A donor in a parabolic wire and a transverse magnetic field

The confinement has ω_x = 1 and ω_z = 1, and B = 2 lies along z. In effective atomic units and without spin, H = ½(p + A)² + ½x² + ½z² − 1/r, with A = (0, 2x, 0). Enclose E, the lowest level with odd parity under (x, y) → (−x, −y) and odd parity under z → −z, in the 3D continuum.

Bounds, including intermediate ones, are rounded outwards (lower ones down, upper ones up). Gaps and percentages come from the printed numbers.

Expanded, H = H₀ − 1/r with H₀ = ½p² + 2.5x² + ½z² + 2x p_y. Its normal modes have Ω⁴ − 5Ω² = 0, or Ω = 0 and 2.236; Ω = 1 along z, with one quantum of 1 for the odd parity. So its spectrum in the sector starts at E₀ ≈ 2.618.

By the diamagnetic inequality in the half-space z > 0, 0.125(p + A)² − 1/r ≥ −0.125/0.25. The rest of H is at least 2.1650, so E ≥ 1.6650. Giving 0.095p² to the attraction puts its level n = 3 at −(1/18)/0.19. Then H₀ − 0.095p² has Ω⁴ − 4.05Ω² = 0, or Ω = 0 and 2.0125; Ω = 0.9 along z, with one quantum of 0.9 for the odd parity, so it's at least 2.3562. Together, E ≥ 2.0638. From above, the trial function r² e^(−λr) with nℓ, m = 3d, −1 has ⟨H⟩ = 0.5λ² − (1/3)λ − 1 + 13/λ², and λ = 2.3 gives E ≤ 3.3359.

To prove E ≥ ε, show that H − ε has no negative eigenvalue. For a share t of the kinetic energy, write H − ε = [t(p² + λ²)/2 − 1/r] + W. The bracket is diagonal in the Sturmians, which are Coulomb functions with the common exponent λ and ⟨1/r⟩ = 1. Its entries are tλn − 1, with n = radial nodes + ℓ + 1, so only the first few are negative. If W ≥ 0, then W ≥ WP(PWP)⁻¹PW for any projector P (Aronszajn), and with P on a few Sturmians that leaves a finite matrix.

Now P takes all Sturmians with n ≤ N. The upper bound is Rayleigh–Ritz's in the same shells, with its own λ, and both are checked in interval arithmetic.
N | functions | λ | t | lower | upper | gap/binding | seconds, given λ
3 | 2 | 1.6 | 0.2 | 2.085 | 2.94 | 1.8 | 0.01
4 | 4 | 1.7 | 0.182 | 2.104 | 2.69 | 1.3 | 0.02
5 | 10 | 1.5 | 0.2 | 2.116 | 2.37 | 0.54 | 0.01
7 | 28 | 1.5 | 0.195 | 2.129 | 2.216 | 0.19 | 0.03
9 | 60 | 1.5 | 0.192 | 2.137 | 2.172 | 0.075 | 0.05
12 | 140 | 1.5 | 0.19 | 2.1424 | 2.1564 | 0.030 | 0.08
16 | 336 | 1.5 | 0.1883 | 2.1465 | 2.1518 | 0.011 | 1
18 | 480 | 1.5 | 0.188 | 2.1475 | 2.1514 | 0.0084 | 2
With E₀ ≈ 2.61803, the binding energy obeys 0.4666 ≤ E₀ − E ≤ 0.4706, and relative gaps use its lower end. The earlier lower bounds fall short of the best upper one by 104% (diamagnetic inequality) and 19% (shared kinetic energy).

Keeping only the lowest angular momenta, at N = 12 and the same λ, with t searched afresh:
max ℓ | its weight in ψ at N = 18 (uncertified) | lower | upper
2 | 0.8808 | 2.088 | 2.56
4 | 0.0920 | 2.134 | 2.27
6 | 0.0205 | 2.1422 | 2.191
8 | 0.0050 | 2.1431 | 2.166

The best Ritz function's moments (uncertified), with the first trial's in brackets, are ⟨1/r⟩ ≈ 0.591 (0.767), ⟨x²⟩ ≈ 0.384 (0.756), ⟨y²⟩ ≈ 2.12 (0.756), ⟨z²⟩ ≈ 1.39 (1.13) and ⟨L_z⟩ ≈ −0.0955 (−1.00).

Other levels, bounded the same way:
sector | level | lower | upper | level − E ≥ | ≤
even m, even in z | 1 | 0.31580 | 0.31586 | −1.83560 | −1.83164
even m, odd in z | 1 | 1.87132 | 1.87184 | −0.28008 | −0.27566
odd m, even in z | 1 | 0.9900 | 0.9923 | −1.1614 | −1.1552

Varying a factor on the confining frequencies:
factor | E₀ | binding at least | at most
0.3 | 1.461 | 0.438 | 0.453
0.7 | 2.109 | 0.4754 | 0.4794
1 | 2.618 | 0.4666 | 0.4706
1.4 | 3.321 | 0.443 | 0.456
So the binding energy isn't monotonic in it.